Ground-space overlaps and the gap of a 4-state chain with a matrix-product ground state

On an infinite chain with the states |0⟩, |1⟩, |2⟩, |3⟩, Ω has amplitudes ⋯A(s₁)A(s₂)⋯, where
A(0) = [[0,0,0], [2,0,0], [0,−1,0]]
A(1) = [[2,0,0], [−2,0,0], [0,0,0]]
A(2) = [[0,0,1], [−1,0,0], [0,0,0]]
A(3) = [[0,1,0], [0,0,0], [0,1,0]]
In H = Σhᵢ, each h projects 2 adjacent sites on the kernel of their density matrix in Ω. Bound the bulk gap Δ.

All bounds are rounded outwards (lower ones down, upper ones up). Percentages come from the printed bounds.

The nonzero entries of A(s₁)A(s₂) give the 2-site states that occur in Ω:
(1,1): 4|11⟩ + 2|30⟩ − 2|31⟩ − |32⟩
(1,2): 2|13⟩ − |20⟩ + |23⟩
(1,3): 2|12⟩
(2,1): 4|01⟩ − 4|11⟩ − 2|21⟩
(2,2): 2|03⟩ − 2|13⟩ − |23⟩
(2,3): 2|02⟩ − 2|12⟩ − |22⟩
(3,1): −2|00⟩ + 2|01⟩ + |02⟩ + 2|30⟩ − 2|31⟩ − |32⟩
They span 7 of 16 dimensions. Products of length 3 span all 3×3 matrices and 4 sites have exactly 9 zero-energy states. So on any longer stretch those differ only by their end indices, and Ω is the infinite chain's only one.

Lower bounds. Let εₘ be the least nonzero level of m consecutive terms with open ends. Terms more than 1 apart commute, so their products are ≥ 0, and ‖h‖ ≤ 1. Squaring the block and adding its translates, as Knabe did, then gives Δ ≥ (mεₘ − 1)/(m − 1), which no length below makes positive. A semidefinite program also finds a γ for which H² − γH splits into positive m-term pieces and positive distant products, so Δ ≥ γ.
m | largest matrix | εₘ ≥ | unknowns in the program | γ | seconds
2 | 63 | 0.1261 | 20 | fails (≈ −0.55) | 0.06
3 | 255 | 0.0829 | 1486 | 0.109 | 4
4 | 1023 | 0.0833 | – | not run | 1

The transfer map E(X) = ΣA(s)XA(s)ᵀ is [[4,0,0,0,1,0,0,0,1], [−4,0,0,0,0,0,−1,0,0], [0,0,0,0,1,0,0,0,0], [−4,0,−1,0,0,0,0,0,0], [9,0,0,0,0,0,0,0,0], [0,−2,0,0,0,0,0,0,0], [0,0,0,0,1,0,0,0,0], [0,0,0,−2,0,0,0,0,0], [0,0,0,0,2,0,0,0,0]] on X₁₁,X₁₂,X₁₃,X₂₁,X₂₂,X₂₃,X₃₁,X₃₂,X₃₃. From x⁶(x − 6)(x² + 2x + 3) = 0 its top eigenvalue is λ = 6, with left eigenvector L = diag(18, 4, 3) and right R = [[72,−51,18], [−51,108,17], [18,17,36]]. The next in modulus is 1.732e^(±0.70πi), so the correlation length is 0.805.

Inner products of n-site ground states are entries of Eⁿ:
E²: [[25,0,0,0,6,0,0,0,4], [−16,0,0,0,−5,0,0,0,−4], [9,0,0,0,0,0,0,0,0], [−16,0,0,0,−5,0,0,0,−4], [36,0,0,0,9,0,0,0,9], [8,0,0,0,0,0,2,0,0], [9,0,0,0,0,0,0,0,0], [8,0,2,0,0,0,0,0,0], [18,0,0,0,0,0,0,0,0]]
E³: [[154,0,0,0,33,0,0,0,25], [−109,0,0,0,−24,0,0,0,−16], [36,0,0,0,9,0,0,0,9], [−109,0,0,0,−24,0,0,0,−16], [225,0,0,0,54,0,0,0,36], [32,0,0,0,10,0,0,0,8], [36,0,0,0,9,0,0,0,9], [32,0,0,0,10,0,0,0,8], [72,0,0,0,18,0,0,0,18]]
They fix δ = ‖G_XY G_YZ − G_XYZ‖, where G projects on the zero-energy states of adjacent stretches X, Y, Z. Following Fannes, Nachtergaele and Werner, cover the chain by blocks XY of m terms, s = |X| = |Z| sites apart. Each is at least εₘ(1 − G), and those projectors add up to an operator with gap at least 1 − 2δ. Averaging over the s placements gives Δ ≥ (s/m)εₘ(1 − 2δ):
2+2+2 sites: δ ≤ 0.331, Δ ≥ (2/3)·0.0829·0.338 ≥ 0.0186
3+2+3 sites: δ ≤ 0.316, Δ ≥ (3/4)·0.0833·0.368 ≥ 0.0229
Nachtergaele's martingale method instead sorts an excitation by the leftmost site Z at which it leaves the ground space. If YZ has n sites and m terms, X is infinite and δ√n < 1, then Δ ≥ εₘ(1 − δ√n)²/m:
∞+3+1 sites: δ ≤ 0.0911, δ√4 ≤ 0.183, Δ ≥ 0.0829·0.817²/3 ≥ 0.0184
∞+4+1 sites: δ ≤ 0.0178, δ√5 ≤ 0.04, Δ ≥ 0.0833·0.96²/4 ≥ 0.0191

One site has density matrix [[82,−64,−32,−18], [−64,352,68,−102], [−32,68,52,17], [−18,−102,17,126]]/612. A single mode Σₓe^(ikx)(Oₓ − ⟨O⟩)Ω is orthogonal to Ω, so Δ is at most its energy f/S, where f and S are the Fourier sums over all x of ⟨O₀†HOₓ⟩ and of the connected Cₓ = ⟨O₀†Oₓ⟩. Cₓ and S come from unrounded values. The 9 best distinct bounds from the |s⟩⟨t|, with k the best multiple of π/2 or π/3 for each O:
O | ⟨O⟩ | C₀, C₁, C₂ | f | k | S | Δ ≤
|1⟩⟨0| | −16/153 | 0.123, −0.0109, 16/23409 | 0.1245 − 0.0005699 cos k | π | 0.1443 | 0.867
|1⟩⟨1| | 88/153 | 0.244, 0.0526, −88/7803 | 0.19923 + 0.073700 cos k | π/2 | 0.26916 | 0.741
|1⟩⟨2| | 1/9 | 100/1377, −11/1377, 1/153 | 0.0654 | π | 76/729 | 0.628
|1⟩⟨3| | −1/6 | 109/612, 1/36, 1/54 | 0.155 + (124/5321) cos k | 0 | 487/1836 | 0.673
|2⟩⟨1| | 1/9 | 775/1377, −11/1377, 1/153 | 0.495 − 0.000236 cos k | π | 0.594 | 0.834
|2⟩⟨2| | 13/153 | 0.0777, −0.00504, 35/23409 | 0.0769 | π | 0.0907 | 0.848
|2⟩⟨3| | 1/36 | 0.205, 17/1296, −1/1296 | 0.1592 + 0.01796 cos k | π/3 | 0.2186 | 0.770
|3⟩⟨1| | −1/6 | 335/612, 1/36, 1/54 | 0.643 + (1/9) cos k | π | 0.535 | 0.995
|3⟩⟨3| | 7/34 | 189/1156, −49/1156, 21/2312 | 0.0977 | π | 161/612 | 0.372
Optimizing a plane wave of one tensor that replaces the A's on 1, 2, 3 sites (27, 108, 432 parameters, 0.8 s) gives Δ ≤ 0.144, 0.135, 0.134 at k = 41π/48.

So 0.109 ≤ Δ ≤ 0.134, a width of 19% of the upper bound. Overlapping blocks reach 17% of the upper bound, and the martingale method 14%.